Random springs in a harmonic strained honeycomb lattice: the zero-point energy

Atoms of mass 1 on the infinite strained honeycomb lattice (zigzag chains, joined by vertical bonds) have one displacement x each. A site has 2 zigzag bonds and 1 vertical bond. A bond costs ½K(x_i − x_j)², with K = 1 (zigzag) and 2 (vertical). Independently, with probability 3/4, each bond has its stiffness multiplied by 4.
Bound the quantum ground-state energy per atom, e, with ħ = 1.

Bounds and ranges, including those in percent, are rounded outwards (lower ends down, upper ends up). Gaps and other percentages come from the printed bounds.

Let ξ = 1 or 4 be the factor on a bond's stiffness, so that ξ_k = ⟨ξᵏ⟩ = 13/4, 49/4, 193/4, 769/4, 3073/4. With D the force-constant matrix in mass-weighted coordinates, e = ½ tr √D per atom. This is 0.93736 to 0.93741 if every ξ = 1, and 1.87473 to 1.87482 if every ξ = 4. It is jointly concave in the ξ's and, as a trace norm, jointly convex in their square roots. By Jensen's inequality, the uniform crystal with ξ = 13/4 gives e ≤ 1.6900, and that with ξ = 49/16 = ⟨√ξ⟩² gives e ≥ 1.6403. The latter is also the energy of two pure domains, up to rounding.

At most μ₀ = 1 mode per atom can have ω > 0. The moments μ_k = tr Dᵏ per atom are sums over closed walks on the springs. Staying on one has the weight K(1/m_i + 1/m_j), and stepping to another at the same atom ±K/m. Using one bond j times brings a factor ξ_j:
μ₁ = 4ξ₁ = 13
μ₂ = 12ξ₂ + 10ξ₁² = 2021/8
μ₃ = 40ξ₃ + 84ξ₁ξ₂ + 12ξ₁³ = 90979/16
μ₄ = 144ξ₄ + 352ξ₁ξ₃ + 162ξ₂² + 228ξ₁²ξ₂ = 2187091/16
μ₅ = 544ξ₅ + 1520ξ₁ξ₄ + 1300ξ₂ξ₃ + 1220ξ₁²ξ₃ + 1160ξ₁ξ₂² + 200ξ₁³ξ₂ = 109044011/32

Now 2e sums ω over the modes, and μ_k sums ω²ᵏ. By Hölder's inequality, e ≤ ½√(μ₀μ₁) ≤ 1.8028 and e ≥ ½√(μ₁³/μ₂) ≥ 1.4745. Polynomials that are nonnegative for ω ≥ 0 and have no odd power beyond ω, summed over the modes, do better:
(ω − 2)²(ω − 5)²(ω² + 14ω + 59) = ω⁶ − 68ω⁴ + 2211ω² − 6860ω + 5900 ≥ 0, so 13720e ≤ 5900μ₀ + 2211μ₁ − 68μ₂ + μ₃, or e ≤ 1.6874.
ω(ω − 3)²(ω − 5)²(79ω³ + 1264ω² + 7201ω + 15360) = 79ω⁸ − 5597ω⁶ + 145549ω⁴ − 2066175ω² + 3456000ω ≥ 0, so 6912000e ≥ 2066175μ₁ − 145549μ₂ + 5597μ₃ − 79μ₄, or e ≥ 1.6084.

Such polynomials with n double roots need the moments up to μ_2n, and the best roots are Gauss nodes. The moments are exact, from an expansion in the fluctuations of ξ with the listed number of terms.
n | μ_2n/μ_(2n−1) | terms | e ≥ | e ≤ | gap/upper bound | seconds from n − 1 to n
2 | 24.0 | 61 | 1.6085 | 1.6846 | 4.5% | 0.002
3 | 25.5 | 323 | 1.6390 | 1.6707 | 1.9% | 0.002
4 | 26.4 | 1607 | 1.6505 | 1.6660 | 0.93% | 0.005
5 | 27.0 | 7781 | 1.6553 | 1.6643 | 0.54% | 0.02
6 | 27.4 | 36848 | 1.6579 | 1.6634 | 0.33% | 0.08
8 | 28.1 | 790013 | 1.66010 | 1.66266 | 0.15% | 3
9 | 28.3 | 3619812 | 1.66061 | 1.66249 | 0.11% | 18
In all, 1.66061 ≤ e ≤ 1.66249.

The random mixture lies 1.2% to 1.4% above two pure domains. At other probabilities, with n = 8:
probability | μ₁ | μ₂ | e ≥ | e ≤ | excess over domains
0.1 | 5.2 | 46.9 | 1.0377 | 1.0416 | 0.6% to 1.1%
0.25 | 7 | 87.625 | 1.1891 | 1.1930 | 1.4% to 1.9%
0.5 | 10 | 164.5 | 1.4315 | 1.4350 | 1.8% to 2.1%
0.9 | 14.8 | 310.9 | 1.78991 | 1.79204 | 0.4% to 0.7%